Raising a lower bound a few operators at a time: 10 electrons in 8 orbitals of diazirine with its C–H4 and C–H5 bonds stretched to 2.80 Å

Diazirine (CH₂N₂, SMILES C1N=N1, with its heavy atoms numbered from the left), with its C–H4 and C–H5 bonds stretched from 1.08 to 2.80 Å. Bond lengths in Å: C–N2, C–N3 1.44; N2–N3 1.22. We keep 10 electrons in 8 localized RHF/def2-SVP orbitals, and freeze the other 12. Filled in the mean field: 1 = sp(N2), 2 = sp(N3), 3 = sp(C), 4 = s(H4) − s(H5), 5 = π(C–N2–N3). Empty: 6 = π*(N2–N3), 7 = s(H4) + s(H5), 8 = p(C).

Let a_p and b_p remove an up and a down electron from orbital p, and E_pq = a_p†a_q + b_p†b_q. Then H = Σ h_pq E_pq + ½ Σ (pq|rs) (E_pq E_rs − δ_qr E_ps) is defined by these rounded integrals, with h_pq = h_qp and (pq|rs) = (qp|rs) = (rs|pq). Any others are set to zero. That can drop small repulsion integrals. With that and the rounding, this H is only a model of the active space. Energies are in millihartree.
h11 = −3704, h22 = −3704, h33 = −3143, h44 = −1929, h55 = −3787, h66 = −3525, h77 = −1925, h88 = −3083, h12 = 8, h13 = −5, h17 = −8, h23 = −5, h27 = −8, h37 = 265, h45 = −31, h48 = −301, h58 = 133
(11|11) = 778, (11|22) = 285, (11|33) = 240, (11|44) = 144, (11|55) = 448, (11|66) = 511, (11|77) = 144, (11|88) = 302, (22|22) = 778, (22|33) = 240, (22|44) = 144, (22|55) = 448, (22|66) = 511, (22|77) = 144, (22|88) = 302, (33|33) = 583, (33|44) = 225, (33|55) = 299, (33|66) = 266, (33|77) = 236, (33|88) = 498, (44|44) = 314, (44|55) = 162, (44|66) = 153, (44|77) = 340, (44|88) = 217, (55|55) = 509, (55|66) = 526, (55|77) = 161, (55|88) = 374, (66|66) = 587, (66|77) = 152, (66|88) = 343, (77|77) = 377, (77|88) = 223, (88|88) = 529
(15|15) = 32, (16|16) = 59, (18|18) = 9, (25|25) = 32, (26|26) = 59, (28|28) = 9, (34|34) = 20, (35|35) = 8, (37|37) = 32, (38|38) = 79, (45|45) = 2, (47|47) = 211, (48|48) = 27, (56|56) = 152, (58|58) = 58, (68|68) = 32, (78|78) = 25
(11|12) = −4, (11|13) = −2, (11|17) = 4, (11|23) = 4, (11|37) = −25, (11|45) = −7, (11|46) = −10, (11|48) = 35, (11|56) = 153, (11|58) = −71, (11|68) = −72, (22|12) = −4, (22|13) = 4, (22|23) = −2, (22|27) = 4, (22|37) = −25, (22|45) = −7, (22|46) = 10, (22|48) = 35, (22|56) = −153, (22|58) = −71, (22|68) = 72, (33|13) = −5, (33|17) = 2, (33|23) = −5, (33|27) = 2, (33|37) = −94, (33|45) = 20, (33|48) = 66, (33|58) = 80, (44|37) = 24, (44|48) = −31, (44|58) = 20, (55|12) = −3, (55|37) = −35, (55|45) = −3, (55|48) = 48, (55|58) = −52, (66|12) = −5, (66|17) = 2, (66|27) = 2, (66|37) = −29, (66|45) = −8, (66|48) = 42, (66|58) = −83, (77|37) = 27, (77|45) = −2, (77|48) = −40, (77|58) = 21, (88|13) = −4, (88|17) = 2, (88|23) = −4, (88|27) = 2, (88|37) = −73, (88|45) = 18, (88|48) = 70, (88|58) = 69
(12|58) = 3, (13|56) = −3, (13|58) = −2, (14|15) = −3, (14|16) = −3, (14|47) = −2, (15|16) = 42, (15|18) = −16, (15|26) = −4, (15|34) = 2, (15|38) = 3, (15|47) = 4, (16|18) = −22, (16|25) = 4, (16|26) = −11, (16|28) = −2, (16|34) = 3, (16|38) = 7, (16|47) = 5, (16|78) = −2, (17|56) = 2, (18|26) = 2, (18|34) = −2, (18|38) = −5, (23|56) = 3, (23|58) = −2, (24|25) = −3, (24|26) = 3, (24|47) = −2, (25|26) = −42, (25|28) = −16, (25|34) = 2, (25|38) = 3, (25|47) = 4, (26|28) = 22, (26|34) = −3, (26|38) = −7, (26|47) = −5, (26|78) = 2, (27|56) = −2, (28|34) = −2, (28|38) = −5, (34|35) = 8, (34|38) = 23, (34|47) = 52, (34|57) = −3, (34|78) = −20, (35|38) = 24, (35|47) = 4, (35|78) = −6, (37|45) = −5, (37|48) = −25, (37|58) = −16, (38|47) = 6, (38|57) = −4, (38|78) = −19, (45|48) = 5, (45|58) = 11, (46|56) = −10, (46|68) = 5, (47|57) = −8, (47|78) = −66, (48|58) = 12, (56|68) = −67, (57|78) = 4

E₀ is the lowest energy of this finite-basis H for 10 electrons with total spin 0. ⟨H⟩ is linear in the moments γ_pq = ⟨E_pq⟩ and Γ(pq|rs) = ⟨E_pq E_rs⟩ − δ_qr γ_ps, the spin-free one- and two-electron reduced density matrices (RDMs). As H is real, we can take the state to be real, with γ_pq = γ_qp and Γ(pq|rs) = Γ(rs|pq) = Γ(qp|sr). Minimizing ⟨H⟩ over all values of the moments that meet a chosen set of necessary conditions is a semidefinite program, and gives a lower bound (the variational 2-RDM method, or bootstrap).

Our operators are the excitations E_pq, the triplet excitations M_pq = √6 b_p†a_q, the singlet pairs S_pq = b_q a_p + b_p a_q, the triplet pairs T_pq = √6 a_q a_p, the hole pairs S† and T†, and c_p = √2 a_p and c†. The square roots only clear fractions. Averaging a state over all directions of its spin leaves γ and Γ unchanged, so we always do so, for trial states too. Then γ and Γ determine the averages of our operators' products. Normal ordering gives
⟨E_pq†E_rs⟩ = δ_pr γ_qs + Γ(qp|rs)
⟨M_pq†M_rs⟩ = 3δ_pr γ_qs − Γ(qp|rs) − 2Γ(qs|rp)
⟨S_pq†S_rs⟩ = Γ(pr|qs) + Γ(ps|qr)

The N-representability conditions that we impose are:
- Sum rules, two for the number of electrons and one for the total spin: Σ γ_pp = 10, Σ_r Γ(pq|rr) = 9γ_pq and Σ_r Γ(pr|rq) = −3γ_pq.
- Box bounds: 0 ≤ γ_pp ≤ 2, 0 ≤ Γ(pp|qq) ≤ 4, and any other γ is within ±1 and Γ within ±2.
- ⟨A†A⟩ ≥ 0 for each single operator A above.
- The square O†O has ⟨O†O⟩ ≥ 0 for every real combination O of the operators in a chosen basis, so that their moment matrix ⟨A†B⟩ is positive semidefinite. It has a block for each type of operator, and the constant 1 counts as type E. Complete blocks give the P (S, T), Q (S†, T†) and G (E, M) conditions.

This H is small enough to diagonalize, so we do that first. To make a trial state, we take the main kets of the exact lowest state, and optimize and round their amplitudes. This trial state, which we don't normalize, gives an upper bound. In its kets, pq creates the singlet pair a_p†b_q† + a_q†b_p†, and pp creates a_p†b_p†.
ψ = 50|11 22 33 44 55⟩ − 43|11 22 33 55 77⟩ − 8|11 22 33 44 66⟩ + 7|11 22 33 66 77⟩ − 7|11 22 44 55 88⟩ − 6|11 22 33 48 55⟩ + 5|11 22 55 77 88⟩ − 4|11 22 37 44 55⟩ + 3|11 22 37 48 55⟩ − 2|11 22 33 44 88⟩ − 2|11 22 33 45 77⟩ + 2|11 22 33 77 88⟩ − 2|11 33 44 55 66⟩ + 2|11 33 55 66 77⟩ − 2|22 33 44 55 66⟩ + 2|22 33 55 66 77⟩ + |11 22 33 48 66⟩ + |11 22 33 55 88⟩ + |11 22 37 44 66⟩ + |11 22 37 55 88⟩ + |11 22 38 47 55⟩ + |11 22 44 66 88⟩ + |11 22 48 55 77⟩ − |11 22 66 77 88⟩ − |11 33 44 55 68⟩ + |11 33 55 68 77⟩ + |22 33 44 55 68⟩ − |22 33 55 68 77⟩
Its energy is U ≈ −19453.565, and its correlation energy, counted from its first ket, is 234. The orbitals hold 1.99, 1.99, 1.95, 1.15, 1.94, 0.06, 0.84 and 0.06 electrons, each rounded separately. By the gap we mean U minus the lower bound, and by a gain or loss a rise or fall of the lower bound. We also solve with complete blocks beforehand, and use that bound and E₀ to judge our progress and decide when to stop.

We start from the 165 operators that come nearest to annihilating ψ, and add 23 by a quick search that, after each solve, takes the candidate with the highest estimated gain per operator. That gives this basis:
Block E: all but the constant, E11, E22, E33, E41, E42, E45, E61, E62, E63, E64, E67, E71, E72, E73, E75, E81, E82, E84 and E87
Block M: all but M41, M42, M43, M45, M47, M61, M62, M63, M64, M65, M67, M71, M72, M73, M74, M75, M81, M82, M83, M84, M85 and M87
Block S: all but S11, S12, S13, S14, S15, S17, S22, S23, S24, S25, S27, S34, S35, S45, S55 and S57
Block S†: all but S67†
Block T: T16, T18, T26, T28, T36, T38, T46, T47, T48, T56, T58, T67, T68, T78
Block T†: all but T46†, T48† and T67†
Block c: c6, c7, c8
Block c†: c1†, c2†, c3†, c5†
The bound is then −19526.3.

At each step we look for single operators or small groups that would rule out the current minimizer, and shortlist them, mainly by cheap estimates that use ψ. We try each candidate by solving again, and keep the one that raises the bound most per operator. Those that we show or work through are picked afterwards: the winner, and a sample that favours large gains and violations. Choices are made before rounding, and ties or very near ties are broken arbitrarily. Gains, losses and computed bounds follow from the rounded gaps, so a very small gain or loss shows as zero. Moments, matrix entries, weights and other diagnostics are each rounded from unrounded values, so they can disagree in the last digits, or show as zero when small. Numbers are computed in floating point unless they are called proved. Proved bounds are rounded outwards, and the windows between them come from the printed numbers, as do percentages. By the minimizer we mean the optimal moments, taken near their analytic centre if they aren't unique.

The dual solution is a certificate: it writes ⟨H⟩ as the bound plus nonnegative terms, such as weighted squares. A term's slack is its value in ψ, so the slacks add up to the gap and show where the bound, or ψ, falls short. In a tight certificate, an operator's square can therefore have a large weight only if the operator nearly annihilates ψ. A certificate's split into squares isn't unique, so squares that we quote in different places can come from different splits. If a square averages to −v at the minimizer, forcing it up to zero should raise the bound by about kv²/2, where k is its stiffness. A new operator often gains more than that, since it allows other squares too. One extra solve gives the stiffness of every square: 1/k = gᵀ(∇²Φ)⁻¹g, where g is the gradient of that average with respect to the independent moments, and Φ = −μ Σ log det is the interior-point solver's barrier, summed over the blocks and scalar inequalities, at the central path's point with μ = gap/200.

Step 1. The gap is 72.7. We try 28 candidates, and show 8.
Slack in each block or other part of the certificate, leaving out any that rounds to zero: E 34, M 2, S 3, S† 27, T† 7.
Terms with most slack, taking at most one from each block: the square of E88 + 0.94 E58 + 0.52 E48 − 0.51 E77 + … with weight 41 has 13; the square of S55† + 0.63 S11† + 0.63 S22† + 0.45 S66† + … with weight 49 has 12.
(a) The minimizer has Γ(33|66) = 0.44 (0.12 in ψ) and Γ(33|33) = 1.51 (1.94 in ψ). For A = E33, B = E66, C = E55 and D = E88,
⟨A†A⟩ = γ33 + Γ(33|33) = 3.23
⟨A†B⟩ = Γ(33|66) = 0.44, ⟨B†B⟩ = γ66 + Γ(66|66) = 0.27
⟨A†C⟩ = Γ(33|55) = 3.41, ⟨B†C⟩ = Γ(55|66) = 0.13, ⟨C†C⟩ = γ55 + Γ(55|55) = 3.67
⟨A†D⟩ = Γ(33|88) = 0.08, ⟨B†D⟩ = Γ(66|88) = 0.24, ⟨C†D⟩ = Γ(55|88) = 0.41, ⟨D†D⟩ = γ88 + Γ(88|88) = 0.38
So O = A − B − 0.9C + 0.8D has ⟨O†O⟩ = −0.91, against 0.094 in ψ.
Adding E33 would give the enlarged matrix the lowest eigenvalue −0.32, whose eigenvector's square has stiffness 240, which suggests a gain of 12. It gains 22.6.
(b) The minimizer has Γ(16|78) = 0.38 (0.00 in ψ; coefficient −4 in ⟨H⟩, counting every term with this moment), γ66 = 0.22, γ77 = 0.81, Γ(16|61) = −0.17 and Γ(78|87) = −0.13. For O = E16 − 0.5 E87,
⟨O†O⟩ = [γ66 + Γ(16|61)] + 0.25[γ77 + Γ(78|87)] − Γ(16|78) = 0.050 + 0.170 − 0.380 = −0.160, against 0.21 in ψ.
Adding E87 would give eigenvalue −0.31 and stiffness 46, so we expect 2.2. It gains 3.6.
(c) The minimizer has Γ(56|56) = −0.46 (−0.31 in ψ; coefficient 152 in ⟨H⟩), Γ(55|55) = 1.84 and Γ(66|66) = 0.044. For O = S66 + 0.2 S55,
⟨O†O⟩ = 2Γ(66|66) + 0.08Γ(55|55) + 0.8Γ(56|56) = 0.088 + 0.147 − 0.368 = −0.133, against 0.021 in ψ.
Adding S55 would give eigenvalue −0.21 and stiffness 110, so we expect 2.4. It gains 4.1.
Gains from other candidates: E67 → 0.7; M43 → 0.9; M67 → 1.0; S34 → 0.6; T46† → 1.4.
We keep E33, which counts the electrons in sp(C). To see why E55 and E33 go together, note that E55|11 22 33 44 55⟩ = E33|11 22 33 44 55⟩. So this ket of ψ is annihilated by E55 − E33. Its square averages to 0.18 in ψ, against 3.9 for E55 alone. The new certificate has E33 in the square of E66 − 0.97 E58 + 0.81 E55 − 0.71 E33 − 0.18 E85 + …, with weight 46, and its cross terms with E33 supply 75 of the coefficient 160 of Γ(33|58) in ⟨H⟩.

Step 2. The gap is 50.1. We try 30 candidates, and show 7.
Terms with most slack: the square of S11† + S22† + 0.7 S55† − 0.68 S45† + … with weight 30 has 6; the square of E88 + 0.74 E58 − 0.68 E37 + 0.59 E33 + … with weight 31 has 6.
The off-diagonal moments that lower the minimizer's energy most, relative to ψ, are Γ(37|48) = 0.48 (0.11 in ψ; coefficient −50 in ⟨H⟩), Γ(47|74) = −0.09 (−0.01 in ψ; coefficient 211 in ⟨H⟩) and Γ(56|56) = −0.37 (−0.31 in ψ; coefficient 152 in ⟨H⟩).
The minimizer has Γ(37|48) = 0.48 (0.11 in ψ; coefficient −50 in ⟨H⟩), Γ(37|58) = 0.25 (0.00 in ψ; coefficient −32 in ⟨H⟩), γ33 = 1.90, γ88 = 0.15, Γ(37|73) = −0.67, Γ(48|84) = 0.03, Γ(48|85) = −0.02 and Γ(58|85) = −0.09. For O = E48 + E58 − 0.5 E73,
⟨O†O⟩ = [γ88 + Γ(48|84)] + [γ88 + Γ(58|85)] + 0.25[γ33 + Γ(37|73)] + 2Γ(48|85) − Γ(37|48) − Γ(37|58) = 0.18 + 0.06 + 0.31 − 0.04 − 0.48 − 0.25 = −0.22, against 0.24 in ψ.
Adding E73 would give eigenvalue −0.18 and stiffness 100, so we expect 1.6. It gains 6.9.
Other candidates:
add | lowest eigenvector of the enlarged matrix | eigenvalue −v | eigenvector's square in ψ | k | kv²/2 | gain
E82 | 0.6 E36 − 0.5 E16 + 0.3 E26 + 0.1 E82 + … | −0.025 | 0.052 | 180 | 0.1 | 0.5
E84 | 0.7 E37 − 0.4 E58 − 0.3 E84 − 0.3 E88 + … | −0.17 | 0.10 | 180 | 2.6 | 7.8
E87 | 0.6 E16 − 0.6 E26 − 0.4 E87 + 0.2 E74 + … | −0.22 | 0.17 | 63 | 1.5 | 3.3
M67 | 0.7 M18 − 0.7 M28 + 0.3 M67 + 0.2 M36 + … | −0.21 | 0.23 | 20 | 0.4 | 0.8
S45 | 0.6 S88 − 0.5 S66 + 0.4 S45 − 0.3 S77 + … | −0.20 | 0.13 | 53 | 1.1 | 4.7
T13, T17, T27 | 0.9 T68 − 0.2 T46 + 0.2 T27 − 0.2 T17 + … | −0.043 | 0.22 | 31 | <0.1 | 0.1
We keep E84, which moves an electron from s(H4) − s(H5) to p(C).

Step 3. The gap is 42.3. We try 29 candidates, and show 12.
Slack by part: E 18.5, M 1.7, S 2.1, S† 16.1, T† 3.9.
(a) The minimizer has γ55 = 1.891 (1.94 in ψ), Γ(45|55) = 0.159 (0.04 in ψ; coefficient −6 in ⟨H⟩), Γ(44|55) = 2.24, Γ(45|54) = −1.11 and Γ(55|55) = 1.885. For O = M55 + 0.2 M45,
⟨O†O⟩ = [3γ55 − 3Γ(55|55)] + 0.04[3γ55 − 2Γ(44|55) − Γ(45|54)] − 1.2Γ(45|55) = 0.018 + 0.092 − 0.191 = −0.081, against 0.060 in ψ.
Adding M45 would give eigenvalue −0.12 and stiffness 130, so we expect 0.9. It gains 3.2.
(b) The minimizer has Γ(16|78) = 0.34 (0.00 in ψ; coefficient −4 in ⟨H⟩), γ66 = 0.14, γ77 = 0.84, Γ(16|61) = −0.09 and Γ(78|87) = 0.00. For O = E16 − 0.4 E87,
⟨O†O⟩ = [γ66 + Γ(16|61)] + 0.16[γ77 + Γ(78|87)] − 0.8Γ(16|78) = 0.050 + 0.134 − 0.272 = −0.088, against 0.14 in ψ.
Adding E87 would give eigenvalue −0.23 and stiffness 61, so we expect 1.6. It gains 3.4.
(c) The minimizer has γ88 = 0.1326 (0.06 in ψ), Γ(66|88) = 0.121 (0.00 in ψ), Γ(33|66) = 0.217 (0.12 in ψ), γ33 = 1.9084, γ66 = 0.136, Γ(33|33) = 1.864, Γ(33|88) = 0.098, Γ(66|66) = 0.05 and Γ(88|88) = 0.052. For O = E88 + 0.87 E33 − 0.4 E66 − 1.7,
⟨O†O⟩ = [γ88 + Γ(88|88)] + 0.7569[γ33 + Γ(33|33)] + 0.16[γ66 + Γ(66|66)] + 2.89 + 1.74Γ(33|88) − 0.8Γ(66|88) − 3.4γ88 − 0.696Γ(33|66) − 2.958γ33 + 1.36γ66 = 5.960 (diagonal) − 5.988 (cross terms) = −0.028, against 0.051 in ψ.
Adding the constant would give eigenvalue −0.017 and stiffness 9500, so we expect 1.4. It gains 4.5.
Gains from other candidates: E11 → 4.2; E22 → 4.2; E45 → 3.7; E67 → 0.7; M67 → 0.7; S12, S45 and S55 → 5.6; S45 → 3.0; S57 → 1.6; T13, T17 and T27 → 0.0.
We keep the constant.

Step 4. The gap is 37.8. We try 26 candidates.
As a check, we then solve for each operator not yet in block E, with these gains: E11 → 1.6; E22 → 1.6; E41 → 0.0; E42 → 0.0; E45 → 3.6; E61 → 2.0; E62 → 2.0; E63 → 0.0; E64 → 1.7; E67 → 0.3; E71 → 0.0; E72 → 0.0; E73 → 4.8; E75 → 1.0; E81 → 0.8; E82 → 0.8; E87 → 2.6.
And for each not yet in block M: M41 → 0.0; M42 → 0.0; M43 → 0.1; M45 → 3.3; M47 → 0.2; M61 → 0.1; M62 → 0.1; M63 → 0.1; M64 → 0.0; M65 → 0.2; M67 → 0.3; M71 → 0.0; M72 → 0.0; M73 → 0.0; M74 → 0.2; M75 → 0.0; M81 → 0.1; M82 → 0.1; M83 → 0.5; M84 → 0.4; M85 → 0.0; M87 → 0.0.
The best of these is also the best of our candidates. We keep E73, which moves an electron from sp(C) to s(H4) + s(H5).

Step 5. The gap is 33.0. We try 26 candidates, and show 9.
Terms with most slack: the square of S55† + 0.82 S11† + 0.82 S22† − 0.38 S12† + … with weight 50 has 5; the square of E58 + 0.89 E88 + 0.87 E33 − 2.34 + … with weight 69 has 4.5; the square of T12† + 0.52 T17† − 0.52 T27† − 0.35 T13† + … with weight 13 has 1.7.
Off the diagonal, the energy is lowered most by Γ(56|56) = −0.38 (−0.31 in ψ; coefficient 152 in ⟨H⟩), Γ(47|74) = −0.06 (−0.01 in ψ; coefficient 211 in ⟨H⟩) and γ45 = 0.15 (0.04 in ψ; coefficient −62 in ⟨H⟩).
The minimizer has γ55 = 1.897 (1.94 in ψ), Γ(45|55) = 0.145 (0.04 in ψ; coefficient −6 in ⟨H⟩), Γ(44|55) = 2.21, Γ(45|54) = −1.09 and Γ(55|55) = 1.893. For O = M55 + 0.2 M45,
⟨O†O⟩ = [3γ55 − 3Γ(55|55)] + 0.04[3γ55 − 2Γ(44|55) − Γ(45|54)] − 1.2Γ(45|55) = 0.012 + 0.094 − 0.174 = −0.068, against 0.060 in ψ.
Adding M45 would give eigenvalue −0.13 and stiffness 120, so we expect 1.0. It gains 3.6.
Other candidates:
add | eigenvector | −v | in ψ | k | kv²/2 | gain
E45 | 0.5 E77 − 0.4 E54 − 0.4 E55 − 0.2 E45 + … | −0.036 | 0.058 | 1500 | 1.0 | 3.2
E61, E62, E87 | 0.5 E16 − 0.5 E26 − 0.4 E78 + 0.3 E38 + … | −0.17 | 0.11 | 61 | 0.9 | 7.1
E82 | 0.8 E16 − 0.4 E26 − 0.3 E36 − 0.1 E82 + … | −0.021 | 0.042 | 620 | 0.1 | 0.7
E87 | 0.6 E16 − 0.6 E26 − 0.3 E87 + 0.3 E34 + … | −0.11 | 0.084 | 98 | 0.6 | 4.0
M74 | 0.8 M78 + 0.3 M57 − 0.2 M53 + 0.2 M74 + … | −0.076 | 0.080 | 3.3 | <0.1 | 0.2
M83 | 0.7 M38 − 0.4 M57 + 0.3 M35 − 0.1 M83 + … | −0.037 | 0.040 | 150 | 0.1 | 0.4
S55 | 0.8 S66 + 0.6 S88 + 0.2 S55 + 0.1 S48 + … | −0.12 | 0.042 | 100 | 0.7 | 1.9
S57 | 0.9 S47 − 0.4 S78 − 0.2 S57 − 0.1 S38 + … | −0.027 | 0.026 | 3100 | 1.1 | 1.6
We keep E87, which moves an electron from s(H4) + s(H5) to p(C).

Step 6. The gap is 29.02. We try 29 candidates, and show 6.
add | eigenvector | −v | in ψ | k | kv²/2 | gain
E45 | 0.5 E77 − 0.4 E55 + 0.4 E44 − 0.2 E45 + … | −0.033 | 0.047 | 2300 | 1.3 | 4.20
E61, E62 | 0.5 E38 − 0.4 E18 − 0.4 E28 + 0.4 E16 + … | −0.061 | 0.052 | 340 | 0.63 | 3.15
E64 | 0.8 E56 − 0.6 E68 + 0.2 E65 − 0.2 E64 + … | −0.028 | 0.031 | 550 | 0.22 | 2.01
M45 | 0.7 M55 − 0.5 M44 − 0.3 M54 + 0.2 M45 + … | −0.13 | 0.095 | 130 | 1.1 | 3.44
S45 | 0.6 S77 + 0.5 S44 − 0.4 S88 − 0.3 S45 + … | −0.10 | 0.073 | 140 | 0.70 | 2.54
S45, S55 | 0.8 S66 + 0.4 S77 + 0.3 S44 − 0.3 S45 + … | −0.15 | 0.078 | 81 | 0.91 | 4.62
We keep E45, which moves an electron from π(C–N2–N3) to s(H4) − s(H5).

Step 7. The gap is 24.82. We try 30 candidates, and show 9.
Slack by part: E 14.2, M 1.7, S 0.2, S† 7.3, T† 1.4.
add | eigenvector | −v | in ψ | k | kv²/2 | gain
E61 | 0.6 E28 − 0.5 E38 − 0.5 E16 − 0.1 E61 + … | −0.033 | 0.037 | 630 | 0.34 | 1.41
E61, E62 | 0.5 E38 − 0.4 E18 − 0.4 E28 + 0.4 E16 + … | −0.059 | 0.051 | 460 | 0.80 | 3.04
E64 | 0.7 E56 − 0.6 E68 + 0.4 E46 − 0.2 E64 + … | −0.030 | 0.030 | 140 | 0.06 | 1.38
E75 | 0.5 E47 + 0.5 E35 + 0.4 E74 − 0.1 E75 + … | −0.015 | 0.018 | 3100 | 0.35 | 1.41
M45 | 0.7 M55 − 0.5 M44 − 0.3 M54 + 0.2 M45 + … | −0.062 | 0.046 | 130 | 0.25 | 1.20
M65 | 0.9 M56 − 0.2 M46 + 0.2 M86 − 0.2 M65 + … | −0.023 | 0.022 | 4.8 | <0.01 | 0.13
M83 | 0.7 M38 + 0.4 M35 − 0.3 M78 − 0.1 M83 + … | −0.039 | 0.051 | 110 | 0.08 | 0.30
S45 | 0.5 S88 − 0.5 S77 − 0.4 S66 + 0.3 S45 + … | −0.082 | 0.069 | 110 | 0.37 | 0.87
S55 | 0.7 S66 + 0.6 S88 + 0.2 S55 + 0.1 S77 + … | −0.10 | 0.043 | 47 | 0.24 | 0.99
We keep E61 and E62.

Step 8. The gap is 21.78. We try 25 candidates, and show 6.
Terms with most slack: the square of E88 + 0.97 E58 + 0.83 E33 − 1.67 + … with weight 76 has 4.5; the square of S55† + 0.59 S11† + 0.59 S22† + 0.28 S66† + … with weight 72 has 3.1.
Off the diagonal, the energy is lowered most by Γ(56|56) = −0.36 (−0.31 in ψ; coefficient 152 in ⟨H⟩), γ48 = −0.126 (−0.137 in ψ; coefficient −602 in ⟨H⟩), Γ(58|58) = −0.18 (−0.08 in ψ; coefficient 58 in ⟨H⟩) and Γ(37|48) = 0.21 (0.11 in ψ; coefficient −50 in ⟨H⟩).
add | eigenvector | −v | in ψ | k | kv²/2 | gain
E64 | 0.8 E56 − 0.5 E68 + 0.3 E46 − 0.2 E64 + … | −0.026 | 0.027 | 170 | 0.06 | 1.34
E75 | 0.5 E47 + 0.5 E35 + 0.4 E74 − 0.1 E75 + … | −0.016 | 0.018 | 2200 | 0.28 | 1.52
M62 | 0.8 M26 + 0.3 M25 + 0.3 M78 − 0.05 M62 + … | −0.0073 | 0.027 | 170 | <0.01 | 0.04
S45 | 0.5 S88 − 0.5 S77 − 0.4 S66 + 0.3 S45 + … | −0.081 | 0.072 | 120 | 0.39 | 1.01
S55 | 0.8 S66 + 0.6 S88 + 0.2 S55 + 0.1 S77 + … | −0.11 | 0.049 | 44 | 0.27 | 1.31
S67† | 0.5 S15† − 0.5 S25† − 0.5 S36† + 0.1 S67† + … | −0.0094 | 0.014 | 27 | <0.01 | 0.03
We keep E75, which moves an electron from π(C–N2–N3) to s(H4) + s(H5).

Step 9. The gap is 20.26. We try 28 candidates, and show 11.
(a) The minimizer has Γ(67|67) = −0.11 (0.00 in ψ; coefficient 0 in ⟨H⟩), Γ(56|56) = −0.351 (−0.31 in ψ; coefficient 152 in ⟨H⟩), Γ(66|66) = 0.050 (0.057 in ψ), Γ(55|55) = 1.91, Γ(57|57) = 0.04 and Γ(77|77) = 0.77. For O = S66 + 0.2 S55 + 0.1 S77,
⟨O†O⟩ = 2Γ(66|66) + 0.08Γ(55|55) + 0.02Γ(77|77) + 0.8Γ(56|56) + 0.4Γ(67|67) + 0.08Γ(57|57) = 0.100 + 0.153 + 0.015 − 0.281 − 0.044 + 0.003 = −0.054, against 0.038 in ψ.
Adding S55 would give eigenvalue −0.10 and stiffness 47, so we expect 0.24. It gains 1.22.
(b) The minimizer has Γ(46|56) = 0.09 (−0.01 in ψ; coefficient −20 in ⟨H⟩) and Γ(68|86) = −0.05 (0.00 in ψ; coefficient 32 in ⟨H⟩). For A = E56, B = E68, C = E64 and D = E65,
⟨A†A⟩ = γ66 + Γ(56|65) = 0.070
⟨A†B⟩ = Γ(56|86) = 0.009, ⟨B†B⟩ = γ88 + Γ(68|86) = 0.033
⟨A†C⟩ = Γ(46|56) = 0.091, ⟨B†C⟩ = γ48 + Γ(46|68) = −0.155, ⟨C†C⟩ = γ44 + Γ(46|64) = 1.13
⟨A†D⟩ = Γ(56|56) = −0.351, ⟨B†D⟩ = γ58 + Γ(56|68) = 0.014, ⟨C†D⟩ = γ45 + Γ(46|65) = 0.05, ⟨D†D⟩ = γ55 + Γ(56|65) = 1.90
So O = A − 0.7B − 0.2C + 0.2D has ⟨O†O⟩ = −0.033, against 0.040 in ψ.
Adding E64 would give eigenvalue −0.029 and stiffness 40, so we expect 0.02. It gains 1.33.
Gains from other candidates: E22 → 0.92; M45 → 0.58; M61 → 0.05; M62 → 0.05; M67 → 0.03; S22 → 0.02; S45 → 0.43; S67† → 0.10; T48† → 0.01.
We keep E64, which moves an electron from s(H4) − s(H5) to π*(N2–N3). The new certificate has E64 in the square of E56 − 0.33 E68 − 0.27 E86 − 0.06 E64 + …, with weight 156, and its cross terms with E64 supply −19 of the coefficient −20 of Γ(46|56) in ⟨H⟩.

Step 10. The gap is 18.93. We try 30 candidates, and show 11.
(a) The minimizer has Γ(56|56) = −0.35 (−0.31 in ψ; coefficient 152 in ⟨H⟩) and Γ(17|56) = −0.08 (0.00 in ψ; coefficient 4 in ⟨H⟩). For A = E56, B = E86, C = E65 and D = E71,
⟨A†A⟩ = γ66 + Γ(56|65) = 0.0686
⟨A†B⟩ = Γ(56|68) = 0.0054, ⟨B†B⟩ = γ66 + Γ(68|86) = 0.019
⟨A†C⟩ = Γ(56|56) = −0.3523, ⟨B†C⟩ = Γ(56|86) = 0.001, ⟨C†C⟩ = γ55 + Γ(56|65) = 1.909
⟨A†D⟩ = Γ(17|56) = −0.078, ⟨B†D⟩ = Γ(17|86) = −0.003, ⟨C†D⟩ = Γ(17|65) = 0.012, ⟨D†D⟩ = γ11 + Γ(17|71) = 1.16
So O = A − 0.2B + 0.18C + 0.06D has ⟨O†O⟩ = −0.0027, against 0.0079 in ψ.
Adding E71 would give eigenvalue −0.0047 and stiffness 1500, so we expect 0.02. It gains 0.11.
(b) The minimizer has Γ(67|67) = −0.16 (0.00 in ψ; coefficient 0 in ⟨H⟩), Γ(55|55) = 1.92, Γ(56|56) = −0.35, Γ(57|57) = 0.03, Γ(66|66) = 0.048 and Γ(77|77) = 0.77. For O = S66 + 0.2 S55 + 0.2 S77,
⟨O†O⟩ = 2Γ(66|66) + 0.08Γ(55|55) + 0.08Γ(77|77) + 0.8Γ(56|56) + 0.8Γ(67|67) + 0.16Γ(57|57) = 0.096 + 0.154 + 0.062 − 0.280 − 0.128 + 0.005 = −0.091, against 0.088 in ψ.
Adding S55 would give eigenvalue −0.12 and stiffness 32, so we expect 0.23. It gains 1.07.
Gains from other candidates: E11 → 0.94; E22 → 0.94; E82 → 0.28; M47, M62 and M74 → 0.09; M62 → 0.04; M65 → 0.18; M67 → 0.08; M83 → 0.25; S67† → 0.15.
We keep S55, which takes a singlet pair from π(C–N2–N3). Note that S66|11 22 33 44 66⟩ = S55|11 22 33 44 55⟩. These kets have amplitudes −8 and 50 in ψ, so they cancel in S66 + 0.16 S55. Its square averages to 0.015 in ψ, against 0.11 for S66 alone. The new certificate has S55 in the square of S66 + 0.72 S88 + 0.23 S55 + 0.18 S48 + …, with weight 17, and its cross terms with S55 supply 11 of the coefficient 58 of Γ(58|58) in ⟨H⟩.

Step 11. The gap is 17.86. We try 29 candidates, and show 9.
Slack by part: E 10.8, M 1.1, S 1.4, S† 4.1, T† 0.5.
add | eigenvector | −v | in ψ | k | kv²/2 | gain
E11 | 0.7 E56 + 0.3 E11 − 0.3 E68 − 0.3 + … | −0.0039 | 0.011 | 8000 | 0.06 | 0.89
E22 | 0.7 E56 − 0.3 E22 − 0.3 E68 + 0.3 + … | −0.0039 | 0.011 | 8000 | 0.06 | 0.89
M47, M74 | 0.5 M47 + 0.5 M16 − 0.5 M26 − 0.4 M74 + … | −0.15 | 0.030 | 1.6 | 0.02 | 0.03
M65 | 0.9 M56 + 0.4 M86 + 0.2 M68 − 0.2 M65 + … | −0.024 | 0.029 | 280 | 0.08 | 0.25
M74 | 0.5 M35 − 0.4 M78 + 0.4 M53 − 0.09 M74 + … | −0.010 | 0.077 | 120 | 0.01 | 0.03
M84 | 0.7 M44 − 0.4 M88 + 0.3 M58 − 0.1 M84 + … | −0.048 | 0.021 | 34 | 0.04 | 0.24
S11 | 0.9 S66 − 0.2 S68 + 0.2 S56 + 0.07 S11 + … | −0.017 | 0.014 | 860 | 0.12 | 0.46
S22 | 0.9 S66 + 0.2 S68 − 0.2 S56 + 0.07 S22 + … | −0.017 | 0.014 | 860 | 0.12 | 0.46
T67† | 0.5 T16† + 0.5 T26† + 0.4 T15† − 0.03 T67† + … | −0.0022 | 0.0030 | 4200 | 0.01 | 0.05
We keep E11, which counts the electrons in sp(N2).

In tables, O combines the new operators, and perhaps some already in the basis, so that its square has a negative average at the minimizer.

Steps 12 to 15, showing only what we keep:
step | gap | add | O | ⟨O†O⟩ | in ψ | gain
12 | 16.97 | M45 | M55 − 0.3 M44 + 0.1 M45 | −0.018 | 0.011 | 0.57
13 | 16.40 | S45 | S88 + 0.7 S58 − 0.4 S66 + 0.2 S45 + 0.16 S33 | −0.034 | 0.050 | 0.43
14 | 15.97 | S11, S22 | S66 + 0.2 S55 + 0.06 S11 + 0.06 S22 | −0.018 | 0.013 | 0.92
15 | 15.05 | M84 | M44 − 0.3 M48 − 0.1 M84 − 0.06 M45 | −0.016 | 0.015 | 0.22

At step 15 we also tried adding many operators at once and pruning them, but got no better small group. With 17 operators added, the bound is −19468.40 and the gap is 14.83. We stop here, because little is left to gain in this way.

To judge what completing one block would gain, we can add up kv²/2 over the negative eigenvectors that it would have at the last minimizer:
block | lowest eigenvalue | Σ kv²/2 | gain
E | −0.013 | 0.14 | 0.71
M | −0.10 | 0.16 | 1.31
S | −0.0069 | 0.05 | 0.29
S† | −0.017 | 0.06 | 0.16
T | 0.029 | 0 | 0.00
T† | −0.0031 | 0.01 | 0.03
Completing every block, which gives all of P, Q and G, would leave a gap of 12.79. Adding the T1 and T2 conditions as well, ⟨O†O + OO†⟩ ≥ 0 for every cubic O, would leave 3.73.

To see which of the first 14 choices still matter, we take each out of the final basis in turn:
operators | gain when added | loss if removed now
E33 | 22.6 | 18.9
E84 | 7.8 | 4.91
1 | 4.5 | 1.59
E73 | 4.8 | 5.37
E87 | 4.0 | 1.80
E45 | 4.20 | 0.70
E61, E62 | 3.04 | 3.26
E75 | 1.52 | 0.53
E64 | 1.33 | 0.08
S55 | 1.07 | 2.14
E11 | 0.89 | 0.58
M45 | 0.57 | 0.59
S45 | 0.43 | 0.55
S11, S22 | 0.92 | 0.95

The sum-of-squares certificate for the conditions that we chose, rounded to rational numbers and verified in exact arithmetic, proves E₀ ≥ −19468.40. These are some of its main squares:
weight | operator | slack
154 | E77 + 0.95 E44 + 0.38 E33 − 2.4 + … | 1.4
125 | E56 + 0.5 E11 + 0.34 E55 − 2.01 + … | 1.3
107 | E47 + 0.78 E74 − 0.47 E78 + 0.37 E34 + … | 0.5
93 | S55† + 0.18 S66† + 0.08 S88† + 0.07 S33† + … | 0.9
63 | E88 + 0.97 E33 + 0.84 E58 − 1.72 + … | 2.3
4.0 | S77 + 0.83 S44 − 0.08 S45 + 0.08 S37 + … | 0.05
The sum E44 + E77 counts the electrons in s(H4) − s(H5) and s(H4) + s(H5) together, and that number fluctuates much less than its parts: its variance is 0.026 in ψ, against 1.0 for E77 alone.
Since E56 puts an electron into the nearly full π(C–N2–N3), it nearly annihilates ψ, and its square averages to only 0.050 there.
Note that E47|11 22 33 55 77⟩ = E74|11 22 33 44 55⟩. These kets have amplitudes −43 and 50 in ψ, so they cancel in E47 + 0.86 E74. Its square averages to 0.021 in ψ, against 0.83 for E47 alone.

With the trial state, we have proved −19468.40 ≤ E₀ ≤ −19453.56, a window of 14.84, or 6.3% of ψ's correlation energy. Our earlier diagonalization gave E₀ ≈ −19457.08, so the lower bound is off by 11.32 and the upper by 3.52.